N-representability conditions beyond T1 and T2: 8 electrons in 7 orbitals of uracil with its O1–C2 bond stretched to 2.35 Å

Uracil (C₄H₄N₂O₂, SMILES O=c1cc[nH]c(=O)[nH]1, with its heavy atoms numbered from the left), with its O1–C2 bond stretched from 1.21 to 2.35 Å. It lies in the xy plane. Bond lengths in Å: C2–N8 1.40. We keep 8 electrons in 7 atom-centred combinations of RHF/6-31G orbitals, and freeze the other 50. They are 1 = sp(C2→N8), 2 = sp(N8→C2), 3 = p(O1), 4 = pz(O1), 5 = sp(C2), 6 = p′(O1), 7 = pz(C2).

H = Σ h_pq E_pq + ½ Σ (pq|rs)(E_pq E_rs − δ_qr E_ps), where E_pq = a_p†a_q + b_p†b_q, and a and b annihilate up and down electrons. Our bounds are for this finite model, defined by these rounded integrals, with h_pq = h_qp, (pq|rs) = (qp|rs) = (rs|pq) and all others zero. Repulsion integrals under 2 were replaced by their mean field. All energies are in millihartree.
h11 = −2812, h22 = −2719, h33 = −3608, h44 = −3608, h55 = −2990, h66 = −3675, h77 = −2460, h12 = −541, h15 = −133, h16 = 1, h23 = 5, h25 = −84, h26 = −9, h35 = 1, h36 = 3, h47 = 1, h56 = −8
(11|11) = 791, (11|22) = 537, (11|33) = 209, (11|44) = 208, (11|55) = 570, (11|66) = 222, (11|77) = 569, (22|22) = 961, (22|33) = 171, (22|44) = 170, (22|55) = 360, (22|66) = 178, (22|77) = 423, (33|33) = 788, (33|44) = 710, (33|55) = 269, (33|66) = 715, (33|77) = 203, (44|44) = 790, (44|55) = 268, (44|66) = 716, (44|77) = 204, (55|55) = 681, (55|66) = 292, (55|77) = 515, (66|66) = 802, (66|77) = 216, (77|77) = 535
(12|12) = 15, (15|15) = 53, (17|17) = 46, (25|25) = 7, (27|27) = 8, (34|34) = 39, (36|36) = 40, (46|46) = 40, (56|56) = 5, (57|57) = 64
(11|12) = 20, (11|13) = 7, (11|15) = 36, (11|16) = 6, (11|47) = −4, (11|56) = −6, (22|12) = 13, (22|13) = 4, (22|15) = 37, (22|16) = 4, (22|25) = −44, (22|26) = −2, (22|36) = −2, (22|47) = −3, (33|12) = −3, (33|13) = 2, (33|15) = −3, (33|23) = −5, (33|25) = 8, (33|47) = −4, (33|56) = −22, (44|12) = −3, (44|13) = 2, (44|15) = −3, (44|23) = −4, (44|25) = 8, (44|47) = −5, (44|56) = −22, (55|12) = −10, (55|15) = 7, (55|25) = 23, (66|12) = −3, (66|13) = 2, (66|15) = −4, (66|23) = −4, (66|25) = 9, (66|47) = −4, (66|56) = −24, (77|12) = −3, (77|13) = 3, (77|15) = 13, (77|16) = 3, (77|25) = 5, (77|47) = −3, (77|56) = −3
(12|15) = 8, (12|25) = −2, (15|25) = −7, (15|35) = −2, (15|36) = −2, (17|27) = −4, (17|57) = 26, (35|36) = −2, (45|46) = −2, (46|57) = 3

We want a narrow window on the energy E of the lowest singlet. What should we reach for if even the three-index conditions T1 and T2 aren't enough? The variational 2-RDM (two-electron reduced density matrix) lower bound, or bootstrap, is a semidefinite program. Its unknowns are the one- and two-body moments (expectation values), and it minimizes ⟨H⟩ under conditions that the true state meets. The moments that it finds, the minimizer, need not be those of any state. They can be taken real, and averaged over spin rotations and the changes of orbitals' signs that leave H unchanged. We start with the sum rules ⟨N⟩ = 8, ⟨E_pq N⟩ = 8⟨E_pq⟩ and ⟨S²⟩ = 0, and with ⟨O†O⟩ ≥ 0 for every O that removes two electrons (the P condition), adds two (Q) or moves one (G). Once we have added the three-index conditions, we set a target for the gap. At each step we try several further conditions, and keep the cheapest that meets the target, or else the cheapest that gains at least nine tenths as much as the best.

For orbital 1, say, n1 = E11, m1 = 2 − n1, q1 = n1 − 1, S1 is its spin, and z1, s1 and d1 project on zero, single and double occupation. A configuration lists the number of electrons in each orbital. The upper bound comes from a trial state, here the lowest singlet eigenvector, at −16003.752. Its main configurations, with their weights rounded down, are 1122200 32.4%, 0222200 20.5%, 1122110 12.0%, 2022200 6.9%, 0222110 6.2%, 1121111 4.2%. Numbers are computed in floating point unless they are called proved. Proved bounds are rounded outwards. Unproved energies and gains can be off by 1 in their last digit, as we round them so that they add up. Working uses the printed numbers, an expectation value given without working uses the unrounded moments, and a 0 may be a small number rounded.

P, Q and G give −16023.300, which leaves a gap of 19.548. We show a few of the moments, rounded, in units of 10⁻³. We mostly pick ones that differ a lot from the trial state's, or that a test below depends on.
moment | meaning | trial state | minimizer
m5 | holes in sp(C2) | 331 | 496
s6 | p′(O1) singly occupied | 298 | 457
z4 | pz(O1) empty | 39 | 26
m4m5 | holes in pz(O1) times holes in sp(C2) | 97 | 240
S5·S6 | spin correlation of sp(C2) and p′(O1) | −214 | −339
E15 | an electron from sp(C2) to sp(C2→N8) | 21 | 34
E74 | an electron from pz(O1) to pz(C2) | 276 | 323
Against the trial state, the minimizer changes the terms of H that move no electrons by −18.37. Among the others, it saves most on moving an electron from sp(C2) to sp(C2→N8) (−2.97), then an electron from pz(O1) to pz(C2) (−2.20), then an electron from sp(C2) to sp(N8→C2) (−1.79).

Erdahl's T1 condition is ⟨O†O + OO†⟩ ≥ 0 for any sum O of products of three annihilators. The three-body terms cancel. T2 is like T1, but for products of a creator followed by two annihilators. The negative eigenvalues of the whole T1 matrix, over spin orbitals, add up to −310 in those units, with most weight on products of the orbitals 557 (10%), 567 (10%), 577 (8%) and 457 (7%). Those of T2 add up to −2097, led by 6†57 (5%), 4†57 (5%), 5†46 (4%) and 4†56 (3%).

To find the numbered tests, we scan thousands of simple inequalities at the minimizer, and pick a few that it breaks, favouring short ones with a large estimated gain. For contrast, we sometimes add one that it meets.

(1) An odd number of electrons in pz(O1), sp(C2), p′(O1) and pz(C2) leaves a net spin. With Y = m4 − m5 − q6 + n7 and T = S4 + S5 + S6 + S7, Y + 2Tz is odd, so its square is at least 1, and averaging over rotations gives 3Y² + 4T² ≥ 3.
⟨Y²⟩ = ⟨1 + m4 + m5 + n7 + 2 z4 + 2 z5 − s6 + 2 d7 − 2 m4m5 − 2 m4q6 + 2 m4n7 + 2 m5q6 − 2 m5n7 − 2 q6n7⟩ = 1000 + 246 + 496 + 214 + 2(26) + 2(15) − 457 + 2(14) − 2(240) − 2(92) + 2(212) + 2(41) − 2(262) − 2(51) = 825
⟨T²⟩ = ⟨¾ s4 + ¾ s5 + ¾ s6 + ¾ s7 + 2 S4·S5 + 2 S4·S6 + 2 S4·S7 + 2 S5·S6 + 2 S5·S7 + 2 S6·S7⟩ = ¾(194) + ¾(466) + ¾(457) + ¾(186) + 2(−42) + 2(33) + 2(−134) + 2(−339) + 2(36) + 2(−33) = 19.25
⟨3Y² + 4T² − 3⟩ = 3(825) + 4(19.25) − 3000 = −448, which is impossible. The trial state gives 241.

(2) X = m3 + m4 − q6, or 5 less the electrons in p(O1), pz(O1) and p′(O1), takes integer values, so X² ≥ X.
⟨X⟩ = ⟨m3 + m4 − q6⟩ = 87 + 246 − (−382) = 715
⟨X²⟩ = ⟨1 + m3 + m4 + 2 z3 + 2 z4 − s6 + 2 m3m4 − 2 m3q6 − 2 m4q6⟩ = 1000 + 87 + 246 + 2(31) + 2(26) − 457 + 2(0) − 2(74) − 2(92) = 658
⟨½X(X − 1)⟩ = ½(658) − ½(715) = −28.5, which is impossible. The trial state gives 9.7.

T2′ extends T2 by letting each of its two squares add its own single annihilators, on any of the same orbitals, to O.
Adding all of T1, which costs 6958, leaves 7.372. Adding all of T2′ as well, which costs 74781, leaves 1.067.

Step 1. Together they give −16004.819, which leaves a gap of 1.067. We set a target of 0.05. The unit is now 10⁻⁴.
moment | meaning | trial state | minimizer
m5 | holes in sp(C2) | 3309 | 3752
n7 | electrons in pz(C2) | 1064 | 1418
S4·S7 | spin correlation of pz(O1) and pz(C2) | −630 | −828
E15 | an electron from sp(C2) to sp(C2→N8) | 209 | 261
E74 | an electron from pz(O1) to pz(C2) | 2762 | 2990
Against the trial state, the minimizer changes the terms of H that move no electrons by −1.04. Among the others, it saves most on moving an electron from sp(C2) to sp(C2→N8) (−1.08), then an electron from pz(O1) to pz(C2) (−1.06), then an electron from sp(C2) to sp(N8→C2) (−0.74).

(3) X = m3 + m4 − q6, or 5 less the electrons in p(O1), pz(O1) and p′(O1), takes integer values, so X² ≥ X.
⟨X⟩ = ⟨m3 + m4 − q6⟩ = 880 + 1981 − (−4774) = 7635
⟨X²⟩ = ⟨1 + m3 + m4 + 2 z3 + 2 z4 − s6 + 2 m3m4 − 2 m3q6 − 2 m4q6⟩ = 10000 + 880 + 1981 + 2(407) + 2(350) − 3335 + 2(6) − 2(831) − 2(846) = 7698
⟨½X(X − 1)⟩ = ½(7698) − ½(7635) = 31.5, so it holds. The trial state gives 97.

We can ask that a few orbitals have a positive reduced density matrix, with only the electron numbers and spins that the other orbitals can complete. Its higher moments are new unknowns, shared with any other condition on those orbitals. Three-positivity is ⟨O†O⟩ ≥ 0 for every O with terms of degree one and three, with the three-body moments as new unknowns.
A condition's cost is its number of Lagrange multipliers: one for an equation or inequality, and r(r + 1)/2 for each spin block with r rows, which makes 3724 for P, Q and G. Its least eigenvalue is that of its matrix at the current minimizer, in the moments' units, with a row for each distinct product of operators. Its gain is the rise in the bound when we add it and solve again. A density matrix has a row for each allowed state. Higher moments are chosen to make the least eigenvalue as large as possible, even where kept conditions share them.
To search for good orbitals for a type and size of condition, we find its least eigenvalue on up to 20 sets, and try those where it is lowest. Other candidates may just take the orbitals of a numbered test.
condition | cost | least eigenvalue | gain
density matrix of {5,6,7} | 105 | −1.2 | 0.140
density matrix of {1,5,6,7} | 902 | −0.49 | 0.456
density matrix of {3,4,5,6} | 902 | −0.51 | 0.559
density matrix of {4,5,6,7} | 902 | −0.49 | 0.377
three-positivity on {1,5,6,7} | 5732 | −8.0 | 0.292
three-positivity on {1,2,5,6,7} | 21330 | −8.8 | 0.586
three-positivity on {3,4,5,6,7} | 21330 | −12 | 0.627
We keep three-positivity on {3,4,5,6,7}, and the gap falls to 0.440.

Step 2.
moment | meaning | trial state | minimizer
n7 | electrons in pz(C2) | 1064 | 1126
S4·S5 | spin correlation of pz(O1) and sp(C2) | −216 | −239
S4·S7 | spin correlation of pz(O1) and pz(C2) | −630 | −669
E15 | an electron from sp(C2) to sp(C2→N8) | 209 | 221
E74 | an electron from pz(O1) to pz(C2) | 2762 | 2816

The Brillouin conditions are ⟨[H, E_pq]⟩ = 0, which holds in any eigenstate.
condition | cost | least eigenvalue | gain
Brillouin conditions | 21 | – | 0.006
density matrix of {1,2,7} | 105 | 0.01 | 0.000
density matrix of {2,4,5,7} | 902 | −0.01 | 0.006
density matrix of {2,5,6,7} | 902 | −0.01 | 0.022
density matrix of {3,4,5,6} | 902 | −0.02 | 0.057
three-positivity on {1,2,3,5} | 5732 | −0.12 | 0.001
three-positivity on {1,2,3,5,7} | 21330 | −0.53 | 0.043
three-positivity on {1,2,4,5,7} | 21330 | −0.64 | 0.063
three-positivity on {1,2,5,6,7} | 21330 | −1.4 | 0.106
We keep three-positivity on {1,2,5,6,7}, and the gap falls to 0.334.

Step 3.
moment | meaning | trial state | minimizer
n7 | electrons in pz(C2) | 1064 | 1111
q6 | excess electrons in p′(O1) | −5199 | −5130
S4·S7 | spin correlation of pz(O1) and pz(C2) | −630 | −661
E15 | an electron from sp(C2) to sp(C2→N8) | 209 | 217
E74 | an electron from pz(O1) to pz(C2) | 2762 | 2816

condition | cost | least eigenvalue | gain
density matrix of {3,5,6} | 105 | 0.02 | 0.000
density matrix of {1,3,5,6} | 902 | 0 | 0.021
density matrix of {1,4,5,7} | 902 | −0.01 | 0.030
density matrix of {3,4,5,6} | 902 | −0.01 | 0.041
three-positivity on {1,3,4,7} | 5732 | 0.01 | 0.001
three-positivity on {1,2,3,5,6} | 21330 | −0.22 | 0.042
three-positivity on {1,2,4,5,7} | 21330 | −0.04 | 0.019
three-positivity on {2,4,5,6,7} | 21330 | −0.21 | 0.038
We keep the density matrix of {3,4,5,6}, and the gap falls to 0.293.

Step 4.
moment | meaning | trial state | minimizer
n7 | electrons in pz(C2) | 1064 | 1097
q6 | excess electrons in p′(O1) | −5199 | −5149
S4·S7 | spin correlation of pz(O1) and pz(C2) | −630 | −650
E15 | an electron from sp(C2) to sp(C2→N8) | 209 | 215
E74 | an electron from pz(O1) to pz(C2) | 2762 | 2799
Against the trial state, the minimizer changes the terms of H that move no electrons by −0.228. Among the others, it saves most on moving an electron from pz(O1) to pz(C2) (−0.164), then an electron from sp(C2) to sp(C2→N8) (−0.129), then an electron from p(O1) to sp(C2→N8) (−0.088).

condition | cost | least eigenvalue | gain
density matrix of {1,2,5} | 105 | 0.01 | 0.001
density matrix of {1,2,5,7} | 902 | 0 | 0.016
density matrix of {1,4,5,7} | 902 | 0 | 0.020
density matrix of {2,4,5,7} | 902 | −0.01 | 0.015
three-positivity on {1,3,5,6} | 5732 | −0.07 | 0.045
three-positivity on {1,2,3,5,6} | 21330 | −0.22 | 0.072
three-positivity on {2,4,5,6,7} | 21330 | −0.17 | 0.032
The last addition has raised the gain of three-positivity on {1,2,3,5,6} from 0.042 to 0.072. We keep three-positivity on {1,2,3,5,6}, and the gap falls to 0.221.

We stop here, at our limit of four steps.

These four additions cost 64892, and fall short of the target. Leaving out each addition in turn would lose 0.118, 0.082, 0.071 and 0.072. With our additions but without T2′, the gap would be 0.349.

For the conditions that we kept, the Lagrange multipliers write H as a constant plus terms with nonnegative expectation values (a sum-of-squares certificate, too long to print). Rounding them and the trial state, checking in exact arithmetic and rounding the result outwards proves −16003.974 ≤ E ≤ −16003.751.
Evaluating the certificate in the trial state shows where the remaining gap is, rounded so as to add up: 0.003 in P, 0.002 in Q, 0.005 in all of T1, 0.074 in all of T2′, 0.046 in three-positivity on {3,4,5,6,7}, 0.049 in three-positivity on {1,2,5,6,7}, 0.025 in the density matrix of {3,4,5,6} and 0.017 in three-positivity on {1,2,3,5,6}. The other condition has under 0.001.